# A lower bound from separate bonds, with squares for the couplings between them: one C–C π bond and two C–N σ bonds of the molecule C=C(N)N with its C2–N4 bond stretched to 1.65 Å

The molecule C₂H₆N₂ (SMILES C=C(N)N, with its heavy atoms numbered from the left), with its C2–N4 bond stretched from 1.40 to 1.65 Å. Bond lengths in Å: C1–C2 1.33; C2–N3 1.40. We keep 6 electrons in 6 atom-centred combinations of RHF/6-31G orbitals, and freeze the other 26. They are 1 = sp(C2→N3), 2 = sp(N3→C2), 3 = sp(C2→N4), 4 = sp(N4→C2), 5 = p(C1), 6 = p(C2). Only the Coulomb integrals (pp|qq) and the larger exchange integrals (pq|pq) are kept, and the mean field of the others is included in h. Off-diagonal elements of h that are smaller than 20 millihartree are dropped.

H = Σ h_pq E_pq + ½ Σ (pq|rs) (E_pq E_rs − δ_qr E_ps), where E_pq = a†_p↑ a_q↑ + a†_p↓ a_q↓. It is defined by these rounded integrals, in units of 10 millihartree, with h_pq = h_qp and (pq|rs) = (qp|rs) = (rs|pq). Any others are zero.
h11 = −275, h22 = −245, h33 = −270, h44 = −219, h55 = −177, h66 = −248, h12 = −52, h13 = −9, h14 = −3, h23 = −3, h24 = −4, h34 = −33, h56 = −16
(11|11) = 82, (11|22) = 54, (11|33) = 64, (11|44) = 34, (11|55) = 31, (11|66) = 62, (22|22) = 94, (22|33) = 38, (22|44) = 25, (22|55) = 24, (22|66) = 40, (33|33) = 77, (33|44) = 46, (33|55) = 31, (33|66) = 60, (44|44) = 85, (44|55) = 22, (44|66) = 34, (55|55) = 58, (55|66) = 33, (66|66) = 62
(13|13) = 6, (16|16) = 7, (36|36) = 6

Proved bounds are rounded outwards, the gaps between them come from the printed numbers, and a number after “at most” is rounded up. Means, estimates and other approximate numbers below are rounded one at a time, so a list of them can miss its exact total in the last digit, and one that shows as zero may just be small. The bounds and gains that are used to compare choices come from unrounded coefficients, so a proof with rounded ones can differ from them. Choices that are combined are tuned again together, so their gains do not simply add.

The aim is to bound the lowest energy E of 6 electrons from below, while solving nothing larger than two orbitals. Write E12 for E_pq with p = 1 and q = 2, n1 = E11, T12 = E12 + E21, d1 = n1 (n1 − 1)/2 for double occupation, and |X|² = X†X.

An exchange integral K = (pq|pq) contributes −½ K n_p n_q − 2K S_p·S_q + K P_pq to H, where S_p is the spin in orbital p and P_pq = (E_pq² + E_qp²)/2 moves a pair. Between fragments, count its first term as part of the Coulomb repulsion.

## Choosing the fragments

Keep together pairs of orbitals that form bonds in the Hartree–Fock state, and give each fragment the number of electrons that it has there, rounded:
A: orbitals 1 and 2, joined by h12 = −52, with two electrons
B: orbitals 3 and 4, joined by h34 = −33, with two electrons
C: orbitals 5 and 6, joined by h56 = −16, with two electrons
Solving each bond in the mean field of the rest gives occupations near m = (0.9, 1.1, 0.9, 1.1, 1.1, 0.9). The potential that these put on each orbital from the other fragments is (179.05, 124.1, 182.1, 112.9, 106.4, 185.35). Measure each fragment's excess of electrons Q, and each bond's dipole D, from them:
QA = n1 + n2 − 2, QB = n3 + n4 − 2, QC = n5 + n6 − 2
DA = (n1 − n2)/2 + 0.1, DB = (n3 − n4)/2 + 0.1, DC = (n5 − n6)/2 − 0.1

Then, with the mean field's double counting as the constant,
H = −434.795 + HA + HB + HC + W − 9 T13 − 3 T14 − 3 T23 − 4 T24 − 12 S1·S3 + 6 P13 − 14 S1·S6 + 7 P16 − 12 S3·S6 + 6 P36
HA = −95.95 n1 − 120.9 n2 + 82 d1 + 94 d2 + 54 n1 n2 − 52 T12
HB = −87.9 n3 − 106.1 n4 + 77 d3 + 85 d4 + 46 n3 n4 − 33 T34
HC = −70.6 n5 − 62.65 n6 + 58 d5 + 62 d6 + 33 n5 n6 − 16 T56
W = 39.5 QA QB + 38.375 QA QC + 20 QA DB − 21.75 QA DC + 36 QB QC + 16 QB DA − 19 QB DC + 12.75 QC DA + 16 QC DB + 14 DA DB − 11.5 DA DC − 14 DB DC

## A trial state

Each bond's lowest singlet comes from a 3 × 3 matrix. With the electrons created in the order of their orbitals, up before down, the fragments' states are close to
φA = 37|20⟩ + 50|↑↓⟩ − 50|↓↑⟩ + 49|02⟩, with ⟨HA⟩ ≈ −252.45 and ⟨DA²⟩ ≈ 0.42
φB = 33|20⟩ + 50|↑↓⟩ − 50|↓↑⟩ + 45|02⟩, with ⟨HB⟩ ≈ −199.65 and ⟨DB²⟩ ≈ 0.37
φC = 41|20⟩ + 50|↑↓⟩ − 50|↓↑⟩ + 27|02⟩, with ⟨HC⟩ ≈ −122.11 and ⟨DC²⟩ ≈ 0.31
From the unrounded means, their product Φ has an energy of about −1008.99. Mixing in a little of what the couplings do to it, in amounts that are tuned numerically with the whole of H, gives
ψ = (1 − 0.06 DA DB + 0.06 DA DC + 0.09 DB DC + 0.04 E13 + 0.02 E14 + 0.01 E24 + 0.05 E31 + 0.03 E32 + 0.02 E42) Φ
and summing exactly over its determinants shows that E ≤ −1009.71.

## A first bound

Each T lies between −2 and 2, so the hops between fragments contribute at least −38. Each P_pq − 2 S_p·S_q is at least −1, as its two parts act on different occupations, so the exchange contributes at least −19. W has only cross terms, and since 2xy ≥ −x² − y², it becomes a sum of squares once enough of each Q² and D² is added. What is added is subtracted from that fragment's Hamiltonian. The amounts are tuned numerically. A Q² costs nothing so long as the fragment still prefers its own number of electrons, but a D² costs its mean value, so the tuning keeps those small.

Completing squares exactly, with the last Q eliminated, confirms that
W + 58.3 QA² + 45.4 QB² + 25.9 QC² + 7.5 DA² + 12.3 DB² + 11.3 DC² ≥ 0.
Subtract from each fragment's Hamiltonian all the terms that were added for it to complete squares, and also μQ, with μ = −10, which changes nothing as the Q add up to zero. Its lowest levels with each number of electrons, rounded down, are then these.

| fragment | 0 | 1 | 2 | 3 | 4 |
| --- | --- | --- | --- | --- | --- |
| A | −253.28 | −231.99 | −255.64 | −231.84 | −254.98 |
| B | −201.73 | −189.53 | −204.48 | −189.83 | −203.73 |
| C | −123.72 | −121.72 | −126.02 | −109.44 | −98.22 |

Adding the lowest of each gives E ≥ −434.795 − 38 − 19 − 255.64 − 204.48 − 126.02 = −1077.935.

The lower bound is at most 68.23 below the upper bound. Evaluating each nonnegative part in ψ shows where that slack lies.

| part | slack |
| --- | --- |
| the bound on the hops | 37.32 |
| the bound on the exchange | 19.01 |
| the quadratic form | 10.71 |
| fragment A, above its lowest level | 0.27 |
| fragment B, above its lowest level | 0.44 |
| fragment C, above its lowest level | 0.47 |
| rounding of the total and of the rows above | 0.01 |

## What to improve

The couplings lower the energy from Φ to ψ by only about 0.72, as they act at second order, while this bound pays for them at first order. The cure is to use squares whose large part gives zero on Φ.

For the hops, it may help to use each bond's bonding and antibonding orbitals, which are nearly full and nearly empty unless the bond is stretched. Name them after the bond, with a star for antibonding. Before normalizing, simple ones are
A = (1, 1) and A* = (1, −1) on orbitals 1 and 2, with ⟨nA*⟩ ≈ 0.02 in φA
B = (1, 1) and B* = (1, −1) on orbitals 3 and 4, with ⟨nB*⟩ ≈ 0.04 in φB
C = (1, 1) and C* = (1, −1) on orbitals 5 and 6, with ⟨nC*⟩ ≈ 0.08 in φC
Between the normalized orbitals, the hops are
−9.5 T(A, B) − 2.5 T(A, B*) − 2.5 T(A*, B) − 3.5 T(A*, B*)

With the best coefficients, better squares would gain this much (computed, not proved).

| better squares for | gain |
| --- | --- |
| the hops as they stand | 20.61 |
| the hops in terms of bonding and antibonding orbitals | 35.50 |
| the exchange | 14.18 |
| the dipoles | 9.73 |

Combined with the exchange and the dipoles, the two ways of treating the hops would gain about 48.04 and 61.21 in all, when tuned together. Treat the hops in terms of bonding and antibonding orbitals, the exchange and the dipoles.

Besides rounding, two things can make a proof fall short: its tuning leaves safety margins, and it doesn't split a coupling between two fragments if either unrounded part would be under a fifth of it.

## Squares for the hops that Pauli's principle blocks

A hop τ T between two nearly full orbitals p and q can hardly act. Summing over spin, |α a_p† − τ a_q†|²/α = τ T_pq + α (2 − n_p) + (τ²/α)(2 − n_q), in which both new terms nearly vanish on Φ. Between two nearly empty orbitals, use |α a_p + τ a_q|²/α in the same way. With α tuned, and rounding up,
−9.5 T(A, B) + 11.8(2 − nA) + 7.65(2 − nB) ≥ 0
−3.5 T(A*, B*) + 4.28 nA* + 2.87 nB* ≥ 0

## Squares for the charge transfer

Let [Q > 0] and [Q < 0] project on too many and too few electrons in the fragment of orbital p. Removing an electron from p either starts from Q > 0 or ends at Q < 0, so, summing over spin,
|α a_p [Q > 0] + τ a_q|²/α + |α′ a_p† [Q < 0] − τ a_q†|²/α′ = τ T_pq + α n_p [Q > 0] + (τ²/α) n_q + α′ (2 − n_p) [Q < 0] + (τ²/α′)(2 − n_q).
The terms with α and α′ act only on ionized fragments, whose levels have room to come down. A hop's coefficient can be split into a part τ for each of its ends, to use the room in both fragments. With tuned values, and rounding up,
−1.5 T(A, B*) + 2.7 nA [QA > 0] + 0.84 nB* + 16(2 − nA) [QA < 0] + 0.15(2 − nB*) ≥ 0
−T(A, B*) + 9 nB* [QB > 0] + 0.12 nA + 1.8(2 − nB*) [QB < 0] + 0.56(2 − nA) ≥ 0
−2.5 T(A*, B) + 3.19 nB [QB > 0] + 1.96 nA* + 20(2 − nB) [QB < 0] + 0.32(2 − nA*) ≥ 0

## Squares for the exchange

The spin S_p of one orbital in a bond turns the bond's singlet into its triplet. So does the anti-Hermitian spin current S_pq − S_qp, where S_pq = ½ a_p† σ a_q with σ the Pauli matrices. A combination Y of the two annihilates the singlet if, apart from its sign, the current's coefficient is the covalent amplitude divided by the sum of the ionic ones. Rounding that gives
Y1 = S1 − 0.58(S12 − S21)
Y3 = S3 − 0.64(S34 − S43)
Y6 = S6 + 0.74(S56 − S65)

For a spin S_r in another fragment, summing over components, |α Y_p + ½ τ S_r|²/α = τ S_p·S_r + α |Y_p|² + (τ²/4α) S_r², and α can grow until an excited level of p's fragment comes down to its ground state. With tuned values, and rounding up,
−12 S1·S3 + 30|Y1|² + 1.2 S3² ≥ 0
−14 S1·S6 + 33|Y1|² + 1.49 S6² ≥ 0
−9 S3·S6 + 19|Y3|² + 1.07 S6² ≥ 0
−3 S3·S6 + 7.4|Y6|² + 0.31 S3² ≥ 0

Removing a pair from orbital p, with b_p = a_p↓ a_p↑, either starts from Q > 0 in its fragment or ends at Q < −1. With brackets for the projectors on these, and e_p = 1 − n_p + d_p for an empty orbital, the squares |α b_p [Q > 0] + τ b_q|²/α + |α′ b_p† [Q < −1] + τ b_q†|²/α′ give, after rounding up,
6 P13 + 26 d1 [QA > 0] + 1.39 d3 + 40 e1 [QA < −1] + 0.9 e3 ≥ 0
5 P16 + 22 d1 [QA > 0] + 1.14 d6 + 38 e1 [QA < −1] + 0.66 e6 ≥ 0
2 P16 + 15 d6 [QC > 0] + 0.27 d1 + 14 e6 [QC < −1] + 0.29 e1 ≥ 0
6 P36 + 17.1 d3 [QB > 0] + 2.11 d6 + 47 e3 [QB < −1] + 0.77 e6 ≥ 0

## Squares for the dispersion

Give half of each product of two dipoles to each of its bonds. The terms of W with a dipole are then Σ D V, where the fields are
VA = 16 QB + 12.75 QC + 7 DB − 5.75 DC
VB = 20 QA + 16 QC + 7 DA − 7 DC
VC = −21.75 QA − 19 QB − 5.75 DA − 7 DB
D doesn't vanish on a bond's state φ, but the anti-Hermitian current E_pq − E_qp excites φ in nearly the same way. So R = D + y (E_pq − E_qp) nearly annihilates it, when y minimizes the length of Rφ:
RA = DA − 0.42(E12 − E21), with ⟨|RA|²⟩ ≈ 0.001 in φA
RB = DB − 0.38(E34 − E43), with ⟨|RB|²⟩ ≈ 0.001 in φB
RC = DC − 0.33(E56 − E65), with ⟨|RC|²⟩ ≈ 0.004 in φC
The current drops out of the cross term of the square w |R + V/2w|² = w |R|² + D V + V²/4w, because it commutes with V. That replaces D V by −V²/4w, a polarization energy, and subtracts w |R|² from the bond's Hamiltonian. So w can grow until that brings one of the bond's other levels down to φ. Tuning all the coefficients together gives w = 25.7 for A, w = 32.5 for B and w = 25.6 for C. What is left of W is its terms with two Q, which we call W′.

## The improved bound

Completing squares exactly, with the last Q eliminated, confirms that
W′ − VA²/102.8 − VB²/130 − VC²/102.4 + 26.5 QA² + 21 QB² + 24.6 QC² + 1.9 DA² + 2 DB² + 1.3 DC² ≥ 0.
Subtract from each fragment's Hamiltonian all the terms that were added for it to complete squares, and also μQ, with μ = −5, which changes nothing as the Q add up to zero. Its lowest levels with each number of electrons, rounded down, are then these.

| fragment | 0 | 1 | 2 | 3 | 4 |
| --- | --- | --- | --- | --- | --- |
| A | −251.93 | −251.65 | −254.84 | −252.94 | −204.37 |
| B | −201.45 | −200.45 | −202.51 | −201.21 | −166.64 |
| C | −124.10 | −117.36 | −124.70 | −123.20 | −121.42 |

Adding the lowest of each gives E ≥ −434.795 − 254.84 − 202.51 − 124.7 = −1016.845.

The lower bound is at most 7.14 below the upper bound. Evaluating each nonnegative part in ψ shows where that slack lies.

| part | slack |
| --- | --- |
| the squares for T(A, B) | 0.42 |
| the squares for T(A, B*) | 0.33 |
| the squares for T(A*, B) | 0.46 |
| the squares for T(A*, B*) | 0.25 |
| the squares for S1·S3 | 0.57 |
| the squares for P13 | 0.44 |
| the squares for S1·S6 | 0.77 |
| the squares for P16 | 0.40 |
| the squares for S3·S6 | 0.69 |
| the squares for P36 | 0.41 |
| the square with RA | 0.12 |
| the square with RB | 0.11 |
| the square with RC | 0.21 |
| the quadratic form | 1.12 |
| fragment A, above its lowest level | 0.35 |
| fragment B, above its lowest level | 0.29 |
| fragment C, above its lowest level | 0.17 |
| rounding of the total and of the rows above | 0.03 |

## Result

So, rounding outwards, −1016.85 ≤ E ≤ −1009.71 is proved for this Hamiltonian. The window is 7.14 wide (about 71 millihartree). Diagonalizing in floating point gives E ≈ −1010.11, which isn't part of the proof.